Temple and Lehmann bounds for a sum of two powers in the s wave

In the continuum in three dimensions, H = −∇² + V(r) (ħ = 1, mass ½), with V(r) = r⁴ + 4√r. Bound the lowest level E with ℓ = 0, using N-term polynomials in r times r e^(−2r) or in r² times r e^(−r²) as reduced radial functions. Errors are relative to the kinetic energy.

Bounds are rounded outwards (lower ones down, upper ones up), and Temple's parameter ρ is rounded down; the bound on V may have an extra margin. Errors and the gap come from the printed numbers.

Temple's bound, E ≥ ⟨H⟩ − σ²/(ρ − ⟨H⟩) with σ² = ⟨H²⟩ − ⟨H⟩², follows from (H − E)(H − ρ) ≥ 0. It needs a ρ above ⟨H⟩ and no higher than the rest of this sector's spectrum. Interval arithmetic shows V ≥ −0.004 + 4.3681r². That harmonic potential, a constant plus b²r² with b = 2.09, adds b(4n + 3) to that constant for n nodes. It therefore has its second level at −0.004 + 2.09·7 ≈ 14.626, so take ρ = 14.6. For reference, node counting gives 7.4079044 < E < 7.4079045, with a kinetic energy near 2.87. The tables give the N-term Ritz upper bound, that state's variance and Temple bound, and Lehmann's lower bound. Brackets give errors from the middle of the node count's interval.

For u = r e^(−2r), Hu/u = 4/r − 4 + 4√r + r⁴. ⟨1/r⟩ = 2, ⟨√r⟩ = 15√π/32 ≈ 0.830838 and ⟨r⁴⟩ = 45/32 = 1.40625, so ⟨H⟩ ≈ 8.72960. The square is 16/r² − 32/r + 32/√r + 16 − 32√r + 16r + 8r³ − 8r⁴ + 8r^(9/2) + r⁸, so ⟨H²⟩ ≈ 128.00 − 64.00 + 42.54 + 16.00 − 26.59 + 12.00 + 7.50 − 11.25 + 14.62 + 27.69 ≈ 146.51 and σ² ≈ 70.30. Temple subtracts 70.30/5.870 ≈ 11.98.
With u normalized and ru added, the matrices of 1, H and H² are S ≈ [[1, 0.75], [0.75, 0.75]], H ≈ [[8.7296, 6.36887], [6.36887, 9.1933]] and G ≈ [[146.507, 96.8407], [96.8407, 315.091]]. From the unrounded entries, Ritz's equation is λ² − 32.9984λ + 211.687 ≈ 0. Lehmann's bound, the best Temple bound in the span, is the root below ρ of det(G − ρH − λ(H − ρS)), here λ² − 99.2976λ − 321.478 ≈ 0.
N | Ritz | its σ² | its Temple bound | Lehmann
1 | 8.73 (46%) | 70.3 | −3.3 (373%) | −3.3 (373%)
2 | 8.72 (46%) | 69.7 | −3.2 (370%) | −3.2 (370%)
3 | 7.77 (13%) | 49.32 | 0.54 (239%) | 4.96 (85%)
4 | 7.54 (4.6%) | 17.9 | 5.00 (84%) | 6.79 (22%)
6 | 7.463 (1.9%) | 31.3 | 3.07 (151%) | 7.00 (14%)
8 | 7.424 (0.56%) | 4.34 | 6.81 (21%) | 7.322 (3.0%)
At N = 8 (0.1 s), the Ritz state's innermost 1% of probability carries 51% of σ², and its outermost 1% carries 40%.

For u = r e^(−r²), Hu/u = 6 + 4√r − 4r² + r⁴. ⟨√r⟩ ≈ 0.872052, ⟨r²⟩ = 3/4 = 0.75 and ⟨r⁴⟩ = 15/16 = 0.9375, so ⟨H⟩ ≈ 7.42571. The square is 36 + 48√r + 16r − 48r² − 32r^(5/2) + 28r⁴ + 8r^(9/2) − 8r⁶ + r⁸, so ⟨H²⟩ ≈ 36.0000 + 41.8585 + 12.7662 − 36.0000 − 24.4175 + 26.2500 + 8.3935 − 13.1250 + 3.6914 ≈ 55.4171 and σ² ≈ 0.2759. Temple subtracts 0.2759/7.174 ≈ 0.03846.
Adding r²u gives S ≈ [[1, 0.75], [0.75, 0.9375]], H ≈ [[7.42571, 5.44281], [5.44281, 9.95066]] and G ≈ [[55.4171, 39.102], [39.102, 123.974]]. From the unrounded entries, Ritz's equation is λ² − 23.3281λ + 118.044 ≈ 0. Lehmann's is λ² − 26.6114λ + 142.043 ≈ 0.
N | Ritz | its σ² | its Temple bound | Lehmann
1 | 7.426 (0.63%) | 0.276 | 7.387 (0.73%) | 7.387 (0.73%)
2 | 7.421 (0.46%) | 0.275 | 7.382 (0.90%) | 7.389 (0.66%)
3 | 7.40885 (0.033%) | 0.0354 | 7.4039 (0.14%) | 7.4039 (0.14%)
4 | 7.40878 (0.031%) | 0.0372 | 7.4036 (0.15%) | 7.4039 (0.14%)
6 | 7.407992 (0.0031%) | 0.00659 | 7.40707 (0.029%) | 7.40712 (0.027%)
8 | 7.407943 (0.0013%) | 0.00377 | 7.40741 (0.017%) | 7.40744 (0.016%)
At N = 8 (0.1 s), the Ritz state's innermost 1% of probability carries 48% of σ², and its outermost 1% carries 15%. The node count's ρ = 15.68 would take Lehmann's bound to 7.40755 (0.012%).

With ρ = 14.6, the tables give at best 7.40744 ≤ E ≤ 7.407943, a gap of 0.018%.